Counting the bound states of the well (1 + r)e^(−r)

In the continuum in three dimensions, H = −∇² + V(r) (ħ = 1, mass ½), with V(r) = −20(1 + r)e^(−r). For E = 0, −3 and −7, limit the number N(ℓ) of levels below E with angular momentum ℓ, and the total Σ(2ℓ + 1)N(ℓ).

Limits and their constants are rounded outwards to the digits shown (lower ones down, upper ones up), before being turned into whole counts. The tables' limits and the percentages come from the printed numbers.

In t = ln r, N(ℓ) counts the levels of −d²/dt² − q below −λ², where λ = ℓ + ½ and q = r²(E − V). At E = 0, q = 20r²(1 + r)e^(−r), which peaks at r ≈ 2.7. As q ≤ 36.27 ≤ 6.5², only ℓ ≤ 5 can count (Hardy). Each nodal interval needs its own share of ∫q₊^p dt, where q₊ = max(q, 0) (Bargmann for p = 1, otherwise Glaser–Martin–Grosse–Thirring):
∫q₊ dt = 60, times 1/2, gives N ≤ 30.00/λ
∫q₊² dt = 1500, times 3/16, gives N ≤ 281.3/λ³
∫q₊⁴ dt = 352603125/256 ≈ 1377400, times 945/8192, gives N ≤ 158900/λ⁷
∫√q₊ dt ≈ 14.809, times 2/π, gives N ≤ 9.43, as V is monotonic (Calogero–Cohn)
Solvable wells in t, with y ∝ r^b, give both limits. Morse's c + A(2y − y²) has ⌈(√A − √(λ² − c))/|b| − ½⌉ levels. Pöschl and Teller's c + Ay/(1 + y)² has ⌈(√(A + b²/4) − 2√(λ² − c))/b − ½⌉ levels. A negative count means none. Interval arithmetic proves:
(a) Aimed at ℓ = 4, y = (r/2.6)^(5/4) allows q ≥ −64.94 + 400y/(1 + y)², so N ≥ ⌈15.507 − 8√(λ² + 64.94)/5⌉.
(b) Aimed at ℓ = 0, y = r/3.2 allows q ≥ −6.26 + 37(2y − y²), so N ≥ ⌈5.582 − √(λ² + 6.26)⌉.
(c) Aimed at ℓ = 4, y = (r/2.6)^(5/2) allows q ≤ 4.59 + 132y/(1 + y)², so N ≤ ⌈4.123 − 4√(λ² − 4.59)/5⌉ for λ² > 4.59.
(d) Aimed at ℓ = 0, y = (r/2.6)² allows q ≤ 148y/(1 + y)², so N ≤ ⌈5.604 − λ⌉.
The table has the three integral limits that depend on λ, which are to be rounded down, and the lettered ones, which are to be rounded up. Then come the range that all the limits prove, Calogero and Cohn's included, and the true N from a validated node count.
ℓ | p=1 | p=2 | p=4 | (a) | (b) | (c) | (d) | proved | N
0 | 60.0 | 2260 | 20400000 | 2.58 | 3.03 | none | 5.11 | 4–6 | 4
1 | 20.0 | 83.4 | 9310 | 2.39 | 2.66 | none | 4.11 | 3–5 | 4
2 | 12.0 | 18.1 | 261 | 2.007 | 2.04 | 3.10 | 3.11 | 3–4 | 3
3 | 8.58 | 6.57 | 24.7 | 1.44 | 1.27 | 1.91 | 2.11 | 2 | 2
4 | 6.67 | 3.09 | 4.26 | 0.73 | 0.43 | 0.96 | 1.11 | 1 | 1
5 | 5.46 | 1.70 | 1.05 | −0.11 | −0.47 | 0.08 | 0.11 | 0–1 | 0
The total, 54, is bracketed by 4 + 9 + 15 + 14 + 9 = 51 and 6 + 15 + 20 + 14 + 9 + 11 = 75. For ℓ ≤ 5, Bargmann alone allows 345, and all the integrals 161. Numerically, as λ rises from ½, N drops at λ ≈ 1.840, 3.112, 4.317 and 5.476. These have Σλ ≈ 14.745 and Σλ³ ≈ 281.03, which are 49% and 99.9% of their Lieb–Thirring limits, 30.00 and 281.3.

At E = −3, q = 20r²(1 + r)e^(−r) − 3r², which peaks at r ≈ 1.9 and vanishes at 3.37. As q ≤ 20.52 ≤ 5.5², only ℓ ≤ 4 can count. The integrals are about 26.137, 371.56, 109810 and 8.5974, so N ≤ 13.07/λ, 69.67/λ³, 12670/λ⁷ and 5.48.
(a) Aimed at ℓ = 3, y = r/1.9 allows q ≥ −18.1 + 38(2y − y²), so N ≥ ⌈5.664 − √(λ² + 18.1)⌉.
(b) Aimed at ℓ = 0, y = (r/2.1)^(3/2) allows q ≥ −0.43 + 18(2y − y²), so N ≥ ⌈2.328 − 2√(λ² + 0.43)/3⌉.
(c) Aimed at ℓ = 3, y = (r/1.9)³ allows q ≤ 4.61 + 64y/(1 + y)², so N ≤ ⌈2.214 − 2√(λ² − 4.61)/3⌉ for λ² > 4.61.
(d) Aimed at ℓ = 0, y = (r/1.6)^(5/2) allows q ≤ 0.15 + 96y/(1 + y)², so N ≤ ⌈3.451 − 4√(λ² − 0.15)/5⌉.
ℓ | p=1 | p=2 | p=4 | (a) | (b) | (c) | (d) | proved | N
0 | 26.2 | 558 | 1630000 | 1.38 | 1.77 | none | 3.20 | 2–4 | 2
1 | 8.72 | 20.7 | 742 | 1.15 | 1.23 | none | 2.30 | 2–3 | 2
2 | 5.23 | 4.46 | 20.8 | 0.72 | 0.60 | 1.37 | 1.48 | 1–2 | 1
3 | 3.74 | 1.63 | 1.97 | 0.15 | −0.05 | 0.38 | 0.67 | 1 | 1
4 | 2.91 | 0.77 | 0.34 | −0.53 | −0.71 | −0.42 | −0.13 | 0 | 0
The total, 20, is bracketed by 2 + 6 + 5 + 7 = 20 and 4 + 9 + 10 + 7 = 30.

At E = −7, q = 20r²(1 + r)e^(−r) − 7r², which peaks at r ≈ 1.4 and vanishes at 2.22. As q ≤ 9.48 ≤ 3.5², only ℓ ≤ 2 can count. The integrals are about 11.062, 71.740, 4493.1 and 5.4507, so N ≤ 5.531/λ, 13.46/λ³, 518.4/λ⁷ and 3.48.
(a) Aimed at ℓ = 0, y = (r/1.4)^(3/2) allows q ≥ −0.73 + 9.2(2y − y²), so N ≥ ⌈1.522 − 2√(λ² + 0.73)/3⌉.
(b) Aimed at ℓ = 2, y = (r/1.3)⁴ allows q ≤ 2.73 + 29.6y/(1 + y)², so N ≤ ⌈0.950 − √(λ² − 2.73)/2⌉ for λ² > 2.73.
(c) Aimed at ℓ = 0, y = (r/1.1)³ allows q ≤ 0.24 + 48y/(1 + y)², so N ≤ ⌈1.863 − 2√(λ² − 0.24)/3⌉.
ℓ | p=1 | p=2 | p=4 | (a) | (b) | (c) | proved | N
0 | 11.1 | 108 | 66400 | 0.86 | none | 1.80 | 1–2 | 1
1 | 3.69 | 3.99 | 30.4 | 0.37 | none | 0.92 | 1 | 1
2 | 2.22 | 0.87 | 0.85 | −0.24 | 0.02 | 0.23 | 0 | 0
The total, 4, is bracketed by 1 + 3 = 4 and 2 + 3 = 5.